A sum of squares for free fermions on a graph of six sites and six bonds

The c are fermion operators, and n = c†c. There are N particles. Enclose the lowest eigenvalue E₀ of
  (a) H = −2n₂ − 2n₄ − 2n₅ + (c†₁c₂ + c†₁c₃ + c†₂c₄ + c†₃c₅ + c†₄c₅ + c†₄c₆ + h.c.); N = 2
  (b) H = −2n₁ − 2n₃ − (3c†₁c₂ + c†₁c₃ + 3c†₂c₄ + c†₃c₅ + 3c†₄c₅ + 3c†₄c₆ + h.c.); N = 2

Bounds are rounded outwards (lower ones down, upper ones up). Unless stated otherwise, percentages come from the rounded numbers as printed.

(a) The aim is to write the energy as a constant plus squares A†A, whose means cannot be negative. H is unchanged by complex conjugation and the site permutation (1 3)(2 5). Average the ground state over the group that these generate, and write ≃ between operators that then have equal means. Then H ≃ −4n₂ − 2n₄ + 4c†₁c₂ + 2c†₁c₃ + 4c†₂c₄ + 2c†₄c₆. Take
  A₁ = 5c₁ + 2c₂ + 2c₃ − c₆
    A₁†A₁ = 25n₁ + 4n₂ + 4n₃ + n₆ + (10c†₁c₂ + 10c†₁c₃ − 5c†₁c₆ + 4c†₂c₃ − 2c†₂c₆ − 2c†₃c₆ + h.c.) ≃ 29n₁ + 4n₂ + n₆ + 20c†₁c₂ + 20c†₁c₃ + 8c†₁c₅ − 14c†₁c₆ − 4c†₂c₆
  A₂ = 5c₁ + 5c₂ + 7c₄ − c₅ + 10c₆
    A₂†A₂ = 25n₁ + 25n₂ + 49n₄ + n₅ + 100n₆ + (25c†₁c₂ + 35c†₁c₄ − 5c†₁c₅ + 50c†₁c₆ + 35c†₂c₄ − 5c†₂c₅ + 50c†₂c₆ − 7c†₄c₅ + 70c†₄c₆ − 10c†₅c₆ + h.c.) ≃ 25n₁ + 26n₂ + 49n₄ + 100n₆ + 50c†₁c₂ + 70c†₁c₄ − 10c†₁c₅ + 100c†₁c₆ + 56c†₂c₄ − 10c†₂c₅ + 80c†₂c₆ + 140c†₄c₆
  A₃ = c†₁ − 3c†₃ − 6c†₄ + 8c†₅ + c†₆
    A₃†A₃ = 111 − n₁ − 9n₃ − 36n₄ − 64n₅ − n₆ + (3c†₁c₃ + 6c†₁c₄ − 8c†₁c₅ − c†₁c₆ − 18c†₃c₄ + 24c†₃c₅ + 3c†₃c₆ + 48c†₄c₅ + 6c†₄c₆ − 8c†₅c₆ + h.c.) ≃ 111 − 10n₁ − 64n₂ − 36n₄ − n₆ + 48c†₁c₂ + 6c†₁c₃ − 24c†₁c₄ − 16c†₁c₅ + 4c†₁c₆ + 96c†₂c₄ − 16c†₂c₆ + 12c†₄c₆
  (Σn − 2) ≃ −2 + 2n₁ + 2n₂ + n₄ + n₆, whose mean is 0
Let W = 8A₁†A₁ + A₂†A₂ + 3A₃†A₃ − 114(Σn − 2), and compare it with the energy term by term:
operator | coefficient in W | in 90H
c†₁c₂ | 8·20 + 50 + 3·48 = 354 | 360
c†₁c₃ | 8·20 + 3·6 = 178 | 180
c†₂c₄ | 56 + 3·96 = 344 | 360
c†₄c₆ | 140 + 3·12 = 176 | 180
n₂ | 8·4 + 26 + 3·(−64) − 114·2 = −362 | −360
n₄ | 49 + 3·(−36) − 114 = −173 | −180
n₁ | 8·29 + 25 + 3·(−10) − 114·2 = −1 | 0
c†₁c₆ | 8·(−14) + 100 + 3·4 = 0 | 0
c†₁c₅ | 8·8 − 10 + 3·(−16) = 6 | 0
c†₂c₆ | 8·(−4) + 80 + 3·(−16) = 0 | 0
n₆ | 8 + 100 + 3·(−1) − 114 = −9 | 0
c†₁c₄ | 70 + 3·(−24) = −2 | 0
c†₂c₅ | −10 | 0
1 | 3·111 − 114·(−2) = 561 | 0
So 90H ≃ W − 561 + n₁ + 2n₂ − 7n₄ + 9n₆ + 6c†₁c₂ + 2c†₁c₃ + 2c†₁c₄ − 6c†₁c₅ + 16c†₂c₄ + 10c†₂c₅ + 4c†₄c₆. As ⟨W⟩ ≥ 0 and products of n's have means in [0, 1] and the other terms in [−½, ½], E₀ ≥ (−561 − 7 − 3 − 1 − 1 − 3 − 8 − 5 − 2)/90 = −197/30 ≥ −6.5667.

For an upper bound, take the state (unnormalized; a ket lists its sites' occupations, and its own creation operators stand in the order of those sites):
  |110000⟩ − |101000⟩ − 3|100100⟩ + 3|100010⟩ + 3|011000⟩ + 5|010100⟩ − 7|010010⟩ − |010001⟩ + 3|001100⟩ − |001010⟩ + 5|000110⟩ + |000011⟩ on sites 1, 2, 3, 4, 5 and 6, with ⟨c†₁c₂⟩ = ⟨c†₃c₅⟩ = −39/140, ⟨c†₁c₃⟩ = −3/28, ⟨c†₂c₄⟩ = ⟨c†₄c₅⟩ = −47/140, ⟨c†₄c₆⟩ = −1/14, ⟨n₂⟩ = ⟨n₅⟩ = 17/28, ⟨n₄⟩ = 17/35
This gives 4·(−39/140) + 2·(−3/28) + 4·(−47/140) + 2·(−1/14) = −197/70 from the hopping and −4·(17/28) − 2·(17/35) = −17/5 from the site terms. So ⟨H⟩ = −87/14 ≤ −6.2142.

Hence −6.5667 ≤ E₀ ≤ −6.2142, a gap of 13% of the energy that the trial state gains by hopping (2.814). Numerically (uncertified) E₀ ≈ −6.2765, so the lower bound has 82% of the slack. Of the unrounded lower bound's slack in the ground state, in shares rounded to add up, the squares in turn hold under 1%, 21%, 9%, and the leftover terms 70%.

(b) H is unchanged by complex conjugation. Average the ground state over the group that this generates, and write ≃ between operators that then have equal means. Then H ≃ −2n₁ − 2n₃ − 6c†₁c₂ − 2c†₁c₃ − 6c†₂c₄ − 2c†₃c₅ − 6c†₄c₅ − 6c†₄c₆. Take
  A₁ = 3c₁ − 3c₃ − 6c₄ + 9c₅ + 2c₆
    A₁†A₁ = 9n₁ + 9n₃ + 36n₄ + 81n₅ + 4n₆ − (9c†₁c₃ + 18c†₁c₄ − 27c†₁c₅ − 6c†₁c₆ − 18c†₃c₄ + 27c†₃c₅ + 6c†₃c₆ + 54c†₄c₅ + 12c†₄c₆ − 18c†₅c₆ + h.c.) ≃ 9n₁ + 9n₃ + 36n₄ + 81n₅ + 4n₆ − 18c†₁c₃ − 36c†₁c₄ + 54c†₁c₅ + 12c†₁c₆ + 36c†₃c₄ − 54c†₃c₅ − 12c†₃c₆ − 108c†₄c₅ − 24c†₄c₆ + 36c†₅c₆
  A₂ = 2c₂ + c₃ − 6c₄ + 9c₆
    A₂†A₂ = 4n₂ + n₃ + 36n₄ + 81n₆ + (2c†₂c₃ − 12c†₂c₄ + 18c†₂c₆ − 6c†₃c₄ + 9c†₃c₆ − 54c†₄c₆ + h.c.) ≃ 4n₂ + n₃ + 36n₄ + 81n₆ + 4c†₂c₃ − 24c†₂c₄ + 36c†₂c₆ − 12c†₃c₄ + 18c†₃c₆ − 108c†₄c₆
  A₃ = 5c₁ − 8c₂ − c₃ + 4c₄ − 2c₅
    A₃†A₃ = 25n₁ + 64n₂ + n₃ + 16n₄ + 4n₅ − (40c†₁c₂ + 5c†₁c₃ − 20c†₁c₄ + 10c†₁c₅ − 8c†₂c₃ + 32c†₂c₄ − 16c†₂c₅ + 4c†₃c₄ − 2c†₃c₅ + 8c†₄c₅ + h.c.) ≃ 25n₁ + 64n₂ + n₃ + 16n₄ + 4n₅ − 80c†₁c₂ − 10c†₁c₃ + 40c†₁c₄ − 20c†₁c₅ + 16c†₂c₃ − 64c†₂c₄ + 32c†₂c₅ − 8c†₃c₄ + 4c†₃c₅ − 16c†₄c₅
  A₄ = 7c†₁ + 4c†₂ + 3c†₃ − c†₆
    A₄†A₄ = 75 − 49n₁ − 16n₂ − 9n₃ − n₆ − (28c†₁c₂ + 21c†₁c₃ − 7c†₁c₆ + 12c†₂c₃ − 4c†₂c₆ − 3c†₃c₆ + h.c.) ≃ 75 − 49n₁ − 16n₂ − 9n₃ − n₆ − 56c†₁c₂ − 42c†₁c₃ + 14c†₁c₆ − 24c†₂c₃ + 8c†₂c₆ + 6c†₃c₆
  A₅ = 2c†₁ + 4c†₂ + c†₃ + 4c†₄ + 4c†₅ + 3c†₆
    A₅†A₅ = 62 − 4n₁ − 16n₂ − n₃ − 16n₄ − 16n₅ − 9n₆ − (8c†₁c₂ + 2c†₁c₃ + 8c†₁c₄ + 8c†₁c₅ + 6c†₁c₆ + 4c†₂c₃ + 16c†₂c₄ + 16c†₂c₅ + 12c†₂c₆ + 4c†₃c₄ + 4c†₃c₅ + 3c†₃c₆ + 16c†₄c₅ + 12c†₄c₆ + 12c†₅c₆ + h.c.) ≃ 62 − 4n₁ − 16n₂ − n₃ − 16n₄ − 16n₅ − 9n₆ − 16c†₁c₂ − 4c†₁c₃ − 16c†₁c₄ − 16c†₁c₅ − 12c†₁c₆ − 8c†₂c₃ − 32c†₂c₄ − 32c†₂c₅ − 24c†₂c₆ − 8c†₃c₄ − 8c†₃c₅ − 6c†₃c₆ − 32c†₄c₅ − 24c†₄c₆ − 24c†₅c₆
  (Σn − 2) = −2 + n₁ + n₂ + n₃ + n₄ + n₅ + n₆, whose mean is 0
Let W = 2A₁†A₁ + 2A₂†A₂ + 3A₃†A₃ + A₄†A₄ + 3A₅†A₅ − 142(Σn − 2):
operator | in W | in 60H
c†₁c₂ | 3·(−80) − 56 + 3·(−16) = −344 | −360
c†₁c₃ | 2·(−18) + 3·(−10) − 42 + 3·(−4) = −120 | −120
c†₂c₄ | 2·(−24) + 3·(−64) + 3·(−32) = −336 | −360
c†₃c₅ | 2·(−54) + 3·4 + 3·(−8) = −120 | −120
c†₄c₅ | 2·(−108) + 3·(−16) + 3·(−32) = −360 | −360
c†₄c₆ | 2·(−24) + 2·(−108) + 3·(−24) = −336 | −360
n₁ | 2·9 + 3·25 − 49 + 3·(−4) − 142 = −110 | −120
n₃ | 2·9 + 2 + 3 − 9 + 3·(−1) − 142 = −131 | −120
c†₁c₄ | 2·(−36) + 3·40 + 3·(−16) = 0 | 0
c†₁c₅ | 2·54 + 3·(−20) + 3·(−16) = 0 | 0
c†₁c₆ | 2·12 + 14 + 3·(−12) = 2 | 0
c†₃c₄ | 2·36 + 2·(−12) + 3·(−8) + 3·(−8) = 0 | 0
c†₃c₆ | 2·(−12) + 2·18 + 6 + 3·(−6) = 0 | 0
n₄ | 2·36 + 2·36 + 3·16 + 3·(−16) − 142 = 2 | 0
n₅ | 2·81 + 3·4 + 3·(−16) − 142 = −16 | 0
c†₅c₆ | 2·36 + 3·(−24) = 0 | 0
n₆ | 2·4 + 2·81 − 1 + 3·(−9) − 142 = 0 | 0
n₂ | 2·4 + 3·64 − 16 + 3·(−16) − 142 = −6 | 0
c†₂c₃ | 2·4 + 3·16 − 24 + 3·(−8) = 8 | 0
c†₂c₆ | 2·36 + 8 + 3·(−24) = 8 | 0
c†₂c₅ | 3·32 + 3·(−32) = 0 | 0
1 | 75 + 3·62 − 142·(−2) = 545 | 0
So 60H ≃ W − 545 − 10n₁ + 6n₂ + 11n₃ − 2n₄ + 16n₅ − 16c†₁c₂ − 2c†₁c₆ − 8c†₂c₃ − 24c†₂c₄ − 8c†₂c₆ − 24c†₄c₆. Thus E₀ ≥ (−545 − 10 − 2 − 8 − 1 − 4 − 12 − 4 − 12)/60 = −299/30 ≥ −9.9667.

For an upper bound, take the state:
  3|110000⟩ + 7|100100⟩ + 4|100010⟩ + 4|100001⟩ − |011000⟩ + 4|010100⟩ + 3|010010⟩ + 3|010001⟩ + 3|001100⟩ + 2|001010⟩ + 2|001001⟩ + |000101⟩ on sites 1, 2, 3, 4, 5 and 6, with ⟨c†₁c₂⟩ = 4/11, ⟨c†₁c₃⟩ = 40/143, ⟨c†₂c₄⟩ = 27/143, ⟨c†₃c₅⟩ = −3/143, ⟨c†₄c₅⟩ = ⟨c†₄c₆⟩ = 46/143, ⟨n₁⟩ = 90/143, ⟨n₃⟩ = 18/143
This gives −6·(4/11) − 2·(40/143) − 6·(27/143) − 2·(−3/143) − 12·(46/143) = −100/13 from the hopping and −2·(90/143) − 2·(18/143) = −216/143 from the site terms. So ⟨H⟩ = −1316/143 ≤ −9.2027.

Hence −9.9667 ≤ E₀ ≤ −9.2027, a gap of 9.9% of the energy that the trial state gains by hopping (7.692). Numerically E₀ ≈ −9.2680, so the lower bound has 91% of the slack. The squares hold 3%, 1%, 2%, under 1%, 18%, and the leftover terms 76%.